The order of levels in a quadratic-plus-quartic potential in two dimensions

(a) A particle in two dimensions has H = −∇² + V with V = 9r⁴ + r²/2 (ħ²/2m = 1). Let E(n, ℓ) be the level with n radial nodes and angular momentum ℓ ≥ 0. Place E(1, 0) among the nodeless levels E(0, ℓ).
(b) Place E(1, 1) among the nodeless levels E(0, ℓ). The rest is as in (a).

Bounds are rounded outwards (lower ones down, upper ones up). Percentages come from the rounded numbers as printed.

(a) Sector ℓ = 0. Here ∇²ψ = ψ″ + ψ′/r, with weight r. The harmonic potential V₀ = 16r² has levels eₙ = 4(4n + 2). Since
  V − V₀ + 27/4 = 9r⁴ − 31r²/2 + 27/4 = 9(r² − 31/36)² + 11/144 ≥ 0
min–max gives E(1, 0) ≥ 24 − 27/4 = 69/4.

Take φ = e^(−2r²) and the orthogonal χ = (r² − 1/4)φ. Matrix elements are taken as (g, Hh) = ∫(g′h′ + Vgh). Averaging over the normalized φ², ⟨rⁿ⁺²⟩/⟨rⁿ⟩ = (n + 2)/8, so ⟨r²⟩ = 1/4, ⟨r⁴⟩ = 1/8, ⟨r⁶⟩ = 3/32 and ⟨r⁸⟩ = 3/32. Then
  (φ, Hφ) = ⟨9r⁴ + 33r²/2⟩ = 9/8 + 33/8 = 21/4
  (φ, Hχ) = ⟨9r⁶ + 57r⁴/4 − 97r²/8⟩ = 27/32 + 57/32 − 97/32 = −13/32
  (χ, Hχ) = ⟨9r⁸ + 12r⁶ − 379r⁴/16 + 289r²/32⟩ = 27/32 + 9/8 − 379/128 + 289/128 = 81/64
  ‖χ‖² = ⟨r⁴ − r²/2 + 1/16⟩ = 1/8 − 1/8 + 1/16 = 1/16
The Ritz values solve (E − 21/4)(E − 81/4) = 169/64, so E(0, 0) ≤ 51/4 − √((15/2)² + 169/64) = 51/4 − √3769/8 < 5.08 and E(1, 0) ≤ 51/4 + √((15/2)² + 169/64) = 51/4 + √3769/8 < 20.43.

Sector ℓ = 1, where ψ = rf(r) times a harmonic and the weight is r³. The state f = e^(−ar²/2) has ⟨rⁿ⁺²⟩/⟨rⁿ⟩ = (n + 4)/(2a), and kinetic energy 2a. So ⟨H⟩ = 2a + 54/a² + 1/a, which has a minimum near a = 3.82, and a = 4 gives E(0, 1) ≤ 8 + 27/8 + 1/4 = 93/8 < 11.63.

Sector ℓ = 3, where ψ = r³f(r) times a harmonic and the weight is r⁷. Here H ≥ inf U with U = V + div W − W² and div W = W′ + 7W/r. For W = 4r,
  div W = 32 and W² = 16r²
  U = 9r⁴ − 31r²/2 + 32
  U − 101/4 = 9r⁴ − 31r²/2 + 27/4 = 9(r² − 31/36)² + 11/144 ≥ 0
so E(0, 3) ≥ 101/4 = 25.25.

So E(0, 1) < E(1, 0) < E(0, 3), with 17.25 ≤ E(1, 0) ≤ 20.43, a width of 21% of its numerical height above E(0, 0). These bounds don't place E(0, 2). Numerically (uncertified), E(1, 0) ≈ 20.157, E(0, 0) ≈ 5.033, E(0, 1) ≈ 11.489, E(0, 2) ≈ 18.936 and E(0, 3) ≈ 27.166.

(b) Sector ℓ = 1. Writing ψ = re^(iθ)f(r) makes f a radial function in 4 dimensions, with ∇²f = f″ + 3f′/r and weight r³. The harmonic potential V₀ = 16r² has levels eₙ = 4(4n + 4). Since
  V − V₀ + 27/4 = 9r⁴ − 31r²/2 + 27/4 = 9(r² − 31/36)² + 11/144 ≥ 0
min–max gives E(1, 1) ≥ 32 − 27/4 = 101/4.

Take φ = r^(1/4) e^(−5r²/2) and the orthogonal χ = (r² − 9/20)φ. Averaging over the normalized φ², ⟨rⁿ⁺²⟩/⟨rⁿ⟩ = (2n + 9)/20, so ⟨1/r²⟩ = 4, ⟨r²⟩ = 9/20, ⟨r⁴⟩ = 117/400, ⟨r⁶⟩ = 1989/8000 and ⟨r⁸⟩ = 41769/160000. Then
  (φ, Hφ) = ⟨9r⁴ + 51r²/2 − 5/2 + 1/(16r²)⟩ = 1053/400 + 459/40 − 5/2 + 1/4 = 4743/400
  (φ, Hχ) = ⟨9r⁶ + 429r⁴/20 − 959r²/40 + 27/16 − 9/(320r²)⟩ = 17901/8000 + 50193/8000 − 8631/800 + 27/16 − 9/80 = −351/500
  (χ, Hχ) = ⟨9r⁸ + 87r⁶/5 − 17451r⁴/400 + 17181r²/800 − 81/80 + 81/(6400r²)⟩ = 375921/160000 + 173043/40000 − 2041767/160000 + 154629/16000 − 81/80 + 81/1600 = 104679/40000
  ‖χ‖² = ⟨r⁴ − 9r²/10 + 81/400⟩ = 117/400 − 81/200 + 81/400 = 9/100
The Ritz values solve (E − 4743/400)(E − 11631/400) = 13689/2500, so E(0, 1) ≤ 8187/400 − √((861/100)² + 13689/2500) < 11.55 and E(1, 1) ≤ 8187/400 + √((861/100)² + 13689/2500) < 29.39.

Sector ℓ = 2, where ψ = r²f(r) times a harmonic and the weight is r⁵. The state f = e^(−ar²/2) has ⟨rⁿ⁺²⟩/⟨rⁿ⟩ = (n + 6)/(2a), and kinetic energy 3a. So ⟨H⟩ = 3a + 108/a² + 3/(2a), which has a minimum near a = 4.20, and a = 4 gives E(0, 2) ≤ 12 + 27/4 + 3/8 = 153/8 < 19.13.

Sector ℓ = 4, where ψ = r⁴f(r) times a harmonic and the weight is r⁹. Here H ≥ inf U with U = V + div W − W² and div W = W′ + 9W/r. For W = 5r,
  div W = 50 and W² = 25r²
  U = 9r⁴ − 49r²/2 + 50
  U − 133/4 = 9r⁴ − 49r²/2 + 67/4 = 9(r² − 49/36)² + 11/144 ≥ 0
so E(0, 4) ≥ 133/4 = 33.25.

So E(0, 2) < E(1, 1) < E(0, 4), with 25.25 ≤ E(1, 1) ≤ 29.39, a width of 23% of its numerical height above E(0, 1). These bounds don't place E(0, 3). Numerically (uncertified), E(1, 1) ≈ 29.140, E(0, 1) ≈ 11.489, E(0, 2) ≈ 18.936, E(0, 3) ≈ 27.166 and E(0, 4) ≈ 36.052.